Two qubits with XY exchange, and one mode with transverse coupling

With Pauli matrices X, Y, Z and an untruncated oscillator a, in units of a's quantum,
H = 1.5(Z₁ + Z₂) − 0.25(X₁X₂ + Y₁Y₂) + a†a + (X₁ + X₂)(a + a†).
Bound the ground energy E from below, by sums of squares and by constraints on the ground state's moments.

Bounds are rounded outwards (lower ones down, upper ones up). Gaps and percentages come from the printed numbers, unless stated otherwise.

H is real and commutes with Z₁Z₂(−1)^(a†a) and the relabelling (2 → 1, 1 → 2). A Ritz state with up to 20 quanta gives E ≤ −4.81715, which is S ≈ 1.82 below the uncoupled level at −3.000. Dropping the square A†A with A = X₁ + X₂ + a leaves −2 + 1.5(Z₁ + Z₂) − 2.25X₁X₂ − 0.25Y₁Y₂, so E ≥ −5.6056, a gap of 0.43 S.

Any other squares A†A may be dropped too, if what remains acts on the qubits alone. Letting A combine a, a† and qubit operators of the same symmetry gives −4.9508, closing 83% of that gap. Further terms in A, the best pair first, with the runners-up in brackets:
X₁X₂a and X₁X₂a†: −4.8436, 97% closed (in their place, the pair with Z₁Z₂a would reach about −4.8915 and that with Y₁Y₂a −4.8986).

Rounded, such a certificate is H = R + Σ Qᵢⱼvᵢ†vⱼ, with Q positive semidefinite and given by its lower triangle:
v = (X₁ + X₂, i(Y₁ + Y₂), X₁Z₂ + Z₁X₂, i(Y₁Z₂ + Z₁Y₂), a, a†, X₁X₂a, X₁X₂a†),
Q = [1.045; −0.281, 0.298; 0.281, −0.222, 0.298; −0.069, 0.094, −0.094, 0.037; 0.487, −0.095, 0.051, −0.009, 0.313; 0.013, −0.095, −0.051, −0.009, 0, 0.187; 0.487, −0.051, 0.095, −0.009, 0.18, 0, 0.313; 0.013, 0.051, 0.095, −0.009, 0, −0.18, 0, 0.187].
Expanding reproduces H's terms with oscillators, here up to adjoints and relabelling:
X₁a: 0.487 + 0.013 + 0.487 + 0.013 = 1
a†a: 0.313 + 0.187 + 0.313 + 0.187 = 1
iY₁a: 0.095 − 0.095 + 0.095 − 0.095 = 0
X₁Z₂a: 0.051 − 0.051 + 0.051 − 0.051 = 0
iY₁Z₂a: 0.009 − 0.009 + 0.009 − 0.009 = 0
X₁X₂a†a: 2·0.18 − 2·0.18 = 0
What remains is R = −3.73 − 1.166(X₁X₂ + Y₁Y₂) − 1.164Z₁Z₂, whose lowest eigenvalue gives E ≥ −4.898. This short version closes 90% of the first gap.

Allowing every A that is linear in the oscillator is the same as minimizing ⟨H⟩ over moments of degree 2 with all ⟨A†A⟩ ≥ 0, and gives −4.8375. An eigenstate also has ⟨[H, O]⟩ = 0, which that optimum violates. Of the most violated cases, these four gain most, with shares from unrounded bounds:
[H, X₁Z₂a] = −Z₂ − iX₁Y₂ + 0.5iY₂a − X₁Z₂a + 3iY₁Z₂a − 2i(X₁Y₂a² + X₁Y₂a†a) has the mean −0.38. Imposed alone, it closes 27% of what is left.
[H, X₁X₂a²] = −2(X₁a + X₂a) − 2X₁X₂a² + 3i(X₁Y₂a² + Y₁X₂a²) has the mean 0.65. Imposed alone, it closes 9.3% of what is left.
[H, iY₁a] = −Z₁ − iY₁X₂ + 3X₁a − iY₁a + 0.5Z₁X₂a − 2(Z₁a² + Z₁a†a) has the mean 0.38. Imposed alone, it closes 5.5% of what is left.
[H, X₁a] = −1 − X₁X₂ − X₁a + 3iY₁a + 0.5iZ₁Y₂a has the mean −0.021. Imposed alone, it closes 1.4% of what is left.
A ground state has ⟨O†[H, O]⟩ ≥ 0 as well, since O cannot lower its energy. One case limits the fourth moment:
O = a²: ⟨2(X₁a†²a + X₂a†²a) + 2a†²a²⟩ ≤ 0.

In the table O runs over the products whose commutator fits the degree, and ⟨Oᵢ†[H, Oⱼ]⟩ is a positive matrix.
constraints | moments | lower bound | gap/S | time
degree 2: squares | 19 | −4.8375 | 0.011 | 9 ms
and [H, O] | 19 | −4.8230 | 0.0032 | 10 ms
and O†[H, O] | 19 | −4.8223 | 0.0028 | 30 ms
degree 4: squares alone | 44 | −4.8375 | 0.011 | 20 ms
and O†[H, O] for O = a² | 44 | −4.8277 | 0.0058 | 20 ms
and [H, O] | 44 | −4.8192 | 0.0011 | 20 ms
and O†[H, O] | 44 | −4.81735* | 1.1e-4 | 70 ms
*Proved, but the solver was too inaccurate to tell whether these constraints give more.
Squares of degree 4 alone gain nothing, as their quartic terms cannot cancel. The solver's residuals are bounded with the ground state's ‖aᵏψ‖ ≤ 2ᵏ, which follows from taking those powers for O. Maximizing ⟨H⟩ under the last row's constraints gives E ≤ −4.8145 with no trial state.

With ⟨H⟩ held below the Ritz bound, the sixth row encloses these moments of the equal mixture of ground states:
moment | first row's optimum (uncertified) | proved
⟨Z₁⟩ | −0.396 | [−0.40, −0.37]
⟨X₁X₂⟩ | 0.843 | [0.83, 0.85]
⟨Y₁Y₂⟩ | −0.009 | [0.023, 0.027]
⟨X₁a⟩ | −1.691 | [−1.72, −1.67]
⟨a²⟩ | 3.381 | [3.34, 3.44]
⟨a†a⟩ | 3.322 | [3.25, 3.39]